Three strictly correlated dipoles in a row of three model atoms

On a continuous line, the density ρ is a sum of normalized peaks, with weights 1 for exp(−1.5|x|), 1 for exp(−3|x − 3|) and 1 for exp(−|x − 9|). Pairs at distance d repel with w = 1/d³. V is the least mean repulsion of any plan, a joint distribution of the three positions with density ρ.

Bounds on the repulsion are rounded outwards (lower ones down, upper ones up), but the terms of a sum to the nearest. Gaps come from the printed numbers.

Let N(x) be the mean number to the left of x. For falling, convex w, Seidl's plan is optimal (Colombo, De Pascale and Di Marino): draw t uniformly from (0, 1), and put the dipoles where N(x) = t, t + 1 and t + 2. It keeps the count in every interval as steady as whole numbers allow. Here the dipoles' territories meet at x = 2.00 and 4.53.

To bound its energy, cut t into K equal slices. Since w is convex, a pair's mean repulsion in a slice is at least w at its mean distance (Jensen), and at most the chord of w there, drawn across all distances that the positions' ranges allow (w at the least, if they are unbounded). For K = 5, with the chords from unrounded positions:
t | ranges of the positions | mean positions | repulsion ≥ | ≤
0 to 0.2 | −∞ to −0.61, 2.00 to 2.71, 4.53 to 8.08 | −1.28, 2.45, 7.12 | 0.01927 + 0.00169 + 0.00982 ≥ 0.0307 | 0.1221
0.2 to 0.4 | −0.61 to −0.15, 2.71 to 2.93, 8.08 to 8.78 | −0.353, 2.831, 8.470 | 0.03098 + 0.00146 + 0.00558 ≥ 0.0380 | 0.0405
0.4 to 0.6 | −0.15 to 0.15, 2.93 to 3.08, 8.78 to 9.22 | 0.000, 3.003, 9.000 | 0.03693 + 0.00137 + 0.00464 ≥ 0.0429 | 0.0443
0.6 to 0.8 | 0.15 to 0.61, 3.08 to 3.31, 9.22 to 9.92 | 0.353, 3.180, 9.530 | 0.04426 + 0.00129 + 0.00391 ≥ 0.0494 | 0.0538
0.8 to 1 | 0.61 to 2.00, 3.31 to 4.53, 9.92 to ∞ | 1.152, 3.620, 10.916 | 0.06652 + 0.00107 + 0.00257 ≥ 0.0701 | 0.2619

Averaging over the slices, with the last upper bound standing for V in gap/V:
K | V ≥ | V ≤ | gap/V | time
1 | 0.0415 | no bound | – | 0.01 s
2 | 0.0444 | 0.3753 | 698% | 0.01 s
5 | 0.04622 | 0.10452 | 123% | 0.02 s
20 | 0.0470 | 0.0518 | 10% | 0.08 s
100 | 0.047352 | 0.047598 | 0.52% | 0.4 s
500 | 0.0473765 | 0.0473895 | 0.027% | 2 s

The dual certificate is the Kantorovich potential u, whose slope at x is the leftward force from the other dipoles when one is at x. With u(−∞) = 0, uncertified and from unrounded positions:
x | ρ | N(x) | the others | u′ | u
−2 | 0.037 | 0.025 | 2.2, 6.0 | 0.0105 | 0.0179
−1 | 0.17 | 0.112 | 2.5, 7.5 | 0.0199 | 0.0327
0 | 0.75 | 0.500 | 3.0, 9.0 | 0.0373 | 0.0603
1 | 0.17 | 0.890 | 3.5, 10.5 | 0.0764 | 0.1143
2 | 0.11 | 1.000 | −4.7, 4.5 | 0.0697 | 0.2167
3 | 1.5 | 1.496 | 0.0, 9.0 | −0.0344 | 0.2083
4 | 0.080 | 1.977 | 1.8, 12.1 | −0.1195 | 0.1310
5 | 0.013 | 2.008 | −2.8, 2.1 | −0.0410 | 0.0528
6 | 0.025 | 2.025 | −2.0, 2.2 | −0.0149 | 0.0277
7 | 0.068 | 2.068 | −1.3, 2.4 | −0.0073 | 0.0173
8 | 0.18 | 2.184 | −0.7, 2.7 | −0.0043 | 0.0117
9 | 0.50 | 2.500 | 0.0, 3.0 | −0.0028 | 0.0083
10 | 0.18 | 2.816 | 0.7, 3.3 | −0.0019 | 0.0060
11 | 0.068 | 2.932 | 1.3, 3.7 | −0.0014 | 0.0044
12 | 0.025 | 2.975 | 1.7, 4.0 | −0.0010 | 0.0032

Moving the peaks, with their shapes fixed (K = 200):
centres | V ≥ | V ≤
0, 1.5, 4.5 | 0.36025 | 0.36044
0, 2.25, 6.75 | 0.113412 | 0.113507
0, 4.5, 13.5 | 0.013531 | 0.013586
0, 6, 18 | 0.005579 | 0.005622